Order of two Bloch levels at k = (0, 1) in a centred rectangular lattice with plane group c2mm

A particle in the infinite continuum has H = −∇² + V, with

V = 0.2 C₁
C₁ = cos x cos y

The coordinates are the phases bᵢ·r of the conventional cell's reciprocal basis, so ∇² = ∂x² + 0.5∂y², with energies in units of ħ²b₁²/2m. Reciprocal vectors G = (h, j) have integer entries with h + j even, and |G|² = h² + 0.5j².

At Bloch vector k = (0, 1), sector A is even under (x, y) → (−x, y), and odd under (x, −y). Sector B is even under (−x, y) and (x, −y). Bound their lowest levels, E_A and E_B, and Δ = E_B − E_A.

Bounds and percentage ranges are rounded outwards (lower limits down, upper ones up). Percentages, and bounds on Δ for this V, come from the printed numbers.

Term by term, V ≥ v = −(0.2×1) = −0.2.

Sector A has symmetrized waves of kinetic energy 0.5, 3, 4.5, …, of which five are needed.

function | kinetic energy t | mean square
f₁ = sin y | 0.5 | 1/2
f₂ = cos x sin 2y | 3 | 1/4
f₃ = cos 2x sin y | 4.5 | 1/4
f₄ = sin 3y | 4.5 | 1/2
f₅ = cos 2x sin 3y | 8.5 | 1/4

C₁f₁ = (1/2) f₂
Vf₁ = 0.1 f₂
C₁f₂ = (1/4) f₁ + (1/4) f₃ + (1/4) f₄ + (1/4) f₅
Vf₂ = 0.05 f₁ + 0.05 f₃ + 0.05 f₄ + 0.05 f₅

So f₁ has energy θ = 0.5, and squared couplings (after normalization) w₂ = 0.1²/2 = 0.005. Orthogonal to f₁ and f₂, H ≥ t + v ≥ 4.5 − 0.2 = 4.3. So E = 0.4979 is a lower bound if the Schur complement of H − E on f₁ and f₂ is nonnegative. Each other function lowers that by at most the product of its couplings over t + v − E, which leaves 1/2 × [[a, b], [b, c]], with
a = 0.0021
c = 1.25105 − 0.00375/3.8021 − 0.00125/7.8021 ≥ 1.2499
b = 0.05
As a > 0 and ac ≥ b², E_A ≥ 0.4979. From above, f₁ + u f₂ has energy (0.5 + 0.1 u + 1.5 u²)/(1 + 0.5 u²), and u = −0.04 gives E_A ≤ 0.4981.

Sector B starts at t = 0.5, 1, 3, …, of which four are needed.

function | t | mean square
g₁ = cos y | 0.5 | 1/2
g₂ = cos x | 1 | 1/2
g₃ = cos x cos 2y | 3 | 1/4
g₄ = cos 2x cos y | 4.5 | 1/4

C₁g₁ = (1/2) g₂ + (1/2) g₃
Vg₁ = 0.1 g₂ + 0.1 g₃
C₁g₂ = (1/2) g₁ + (1/2) g₄
Vg₂ = 0.1 g₁ + 0.1 g₄

Here θ = 0.5, and w₂ = 0.1² = 0.01 and w₃ = 0.1²/2 = 0.005. Keeping g₁ and g₂, with E = 0.4786 below 3 − 0.2:
a = 0.0214 − 0.005/2.3214 ≥ 0.01924
c = 0.5214 − 0.005/3.8214 ≥ 0.52009
b = 0.1
As a > 0 and ac ≥ b², E_B ≥ 0.4786. From above, g₁ + u g₂ has energy (0.5 + 0.2 u + u²)/(1 + u²), and u = −0.19 gives E_B ≤ 0.4808.

So far −0.0195 ≤ Δ ≤ −0.0171, which already puts B lower. Now let P project on a sector's n functions of least kinetic energy, listed above or not. Ritz's upper bound ignores the rest. Schur's lower bound keeps the couplings to them, but lowers V to −0.2 among them. Aronszajn's lowers W = V + 0.2 ≥ 0 to WP(PWP)⁻¹PW, and also bounds the second level, which Temple's inequality needs.

sector | n | Ritz (upper) | Schur | Aronszajn | Temple | (upper − best lower)/splitting | time
A | 1 | 0.5000 | 0.4978 | 0.4978 | 0.4978 | 11% | 3 ms
A | 4 | 0.49800011 | 0.49799984 | 0.49799984 | 0.49799930 | 0.0014% | 3 ms
A | 10 | 0.49799986 | 0.49799985 | 0.49799985 | 0.49799985 | 5.2×10⁻⁵% | 4 ms
B | 1 | 0.500 | 0.467 | 0.471 | 0.460 | 151% | 3 ms
B | 3 | 0.478830 | 0.478771 | 0.478772 | 0.478417 | 0.30% | 3 ms
B | 8 | 0.47877420 | 0.47877418 | 0.47877418 | 0.47877412 | 0.00010% | 3 ms

Hence −0.01922568 ≤ Δ ≤ −0.01922565, and B is lower. Among all the levels at this k (uncertified), E_A is band 2 and E_B is band 1.

First-order perturbation theory gives Δ = 0, missing the splitting. Second order gives 0.5 − 0.005/2.5 ≈ 0.498000 for A, which is provably too high, by 0.00072% to 0.00079% of |Δ|. For B it gives 0.5 − 0.01/0.5 − 0.005/2.5 ≈ 0.478000, which is provably too low, by about 4.0% of |Δ|.

With λV in place of V, the two unrounded second-order sums predict Δ ≈ −0.02 λ².

λ | predicted | certified Δ
−1 | −0.0200 | [−0.0193, −0.0192]
0.25 | −0.00125 | [−0.00125, −0.00124]
0.5 | −0.00500 | [−0.00495, −0.00494]
1 | −0.0200 | [−0.0193, −0.0192]
2 | −0.0800 | [−0.0698, −0.0697]
4 | −0.320 | [−0.218, −0.217]